A hexagon in the magnetic field B = 0.3

The vertices are (0, 0), (7, 0), (8, 2), (7, 6), (4, 8) and (0, 6). Bound the lowest eigenvalue λ₁ of the continuum (−i∇ − A)², with curl A = B and hard walls.

Bounds, including that on |A|, are rounded outwards (lower ones down, upper ones up). Percentages come from the printed bounds.

The flux is 0.3×52/2π = 2.48 quanta. Take A = B(−0.5y + 1.6, 0.5x − 1.8).

corner | A/B | squared
(0, 0) | (1.6, −1.8) | 5.8
(7, 0) | (1.6, 1.7) | 5.45
(8, 2) | (0.6, 2.2) | 5.2
(7, 6) | (−1.4, 1.7) | 4.85
(4, 8) | (−2.4, 0.2) | 5.8
(0, 6) | (−1.4, −1.8) | 5.2

So |A| ≤ 2.41B, and by the triangle inequality no √λₙ moves faster than 2.41 per unit of B. If the bound so carried for level n exceeds Ritz value n − 1, Lehmann–Goerisch restores tight lower bounds below n. Each step thus spends at least one level. At B = 0, where Lehmann–Goerisch starts the chain from Liu's bound on a higher level, 0.36730 ≤ λ₁ ≤ 0.36731. Each row carries one bound to the next field, checks it against the Ritz value below it, and encloses λ₁ there.

at the old B | new B | carried bound | Ritz | λ₁
λ₁₃ ≥ 4.038 | 0.028 | (√4.038 − 0.06748)² ≥ 3.771 | λ₁₂ ≤ 3.742 | 0.3679 to 0.3680
λ₁₂ ≥ 3.716 | 0.05 | (√3.716 − 0.05302)² ≥ 3.514 | λ₁₁ ≤ 3.493 | 0.3694 to 0.3695
λ₁₁ ≥ 3.463 | 0.094 | (√3.463 − 0.10604)² ≥ 3.079 | λ₁₀ ≤ 3.059 | 0.3748 to 0.3749
λ₁₀ ≥ 3.039 | 0.1 | (√3.039 − 0.01446)² ≥ 2.988 | λ₉ ≤ 2.968 | 0.3758 to 0.3759
λ₉ ≥ 2.952 | 0.126 | (√2.952 − 0.06266)² ≥ 2.740 | λ₈ ≤ 2.726 | 0.3808 to 0.3809
λ₈ ≥ 2.704 | 0.194 | (√2.704 − 0.16388)² ≥ 2.191 | λ₇ ≤ 2.180 | 0.3991 to 0.3992
λ₇ ≥ 2.167 | 0.208 | (√2.167 − 0.03374)² ≥ 2.068 | λ₆ ≤ 2.051 | 0.4038 to 0.4039
λ₆ ≥ 2.043 | 0.242 | (√2.043 − 0.08194)² ≥ 1.815 | λ₅ ≤ 1.806 | 0.4165 to 0.4166
λ₅ ≥ 1.792 | 0.3 | (√1.792 − 0.13978)² ≥ 1.437 | λ₄ ≤ 1.363 | 0.442114 to 0.442124

After 9 steps with 526 quintic functions (1.6 s), 0.442114 ≤ λ₁ ≤ 0.442124, a width of 0.013% of the magnetic shift, which is about 0.442124 − 0.36730 = 0.074824. Also 0.7428 ≤ λ₂ ≤ 0.7430 and 1.169 ≤ λ₃ ≤ 1.170. The Landau bound λ₁ ≥ B reaches 68% of λ₁, and the diamagnetic bound, which is the field-free 0.36730, reaches 83%. Uncertified, the field-free state has the position covariance C ≈ [1.79, −0.05; −0.05, 1.70], so its shift B² det C/tr C ≈ 0.0784 in the best linear gauge is 1.05 times the true one.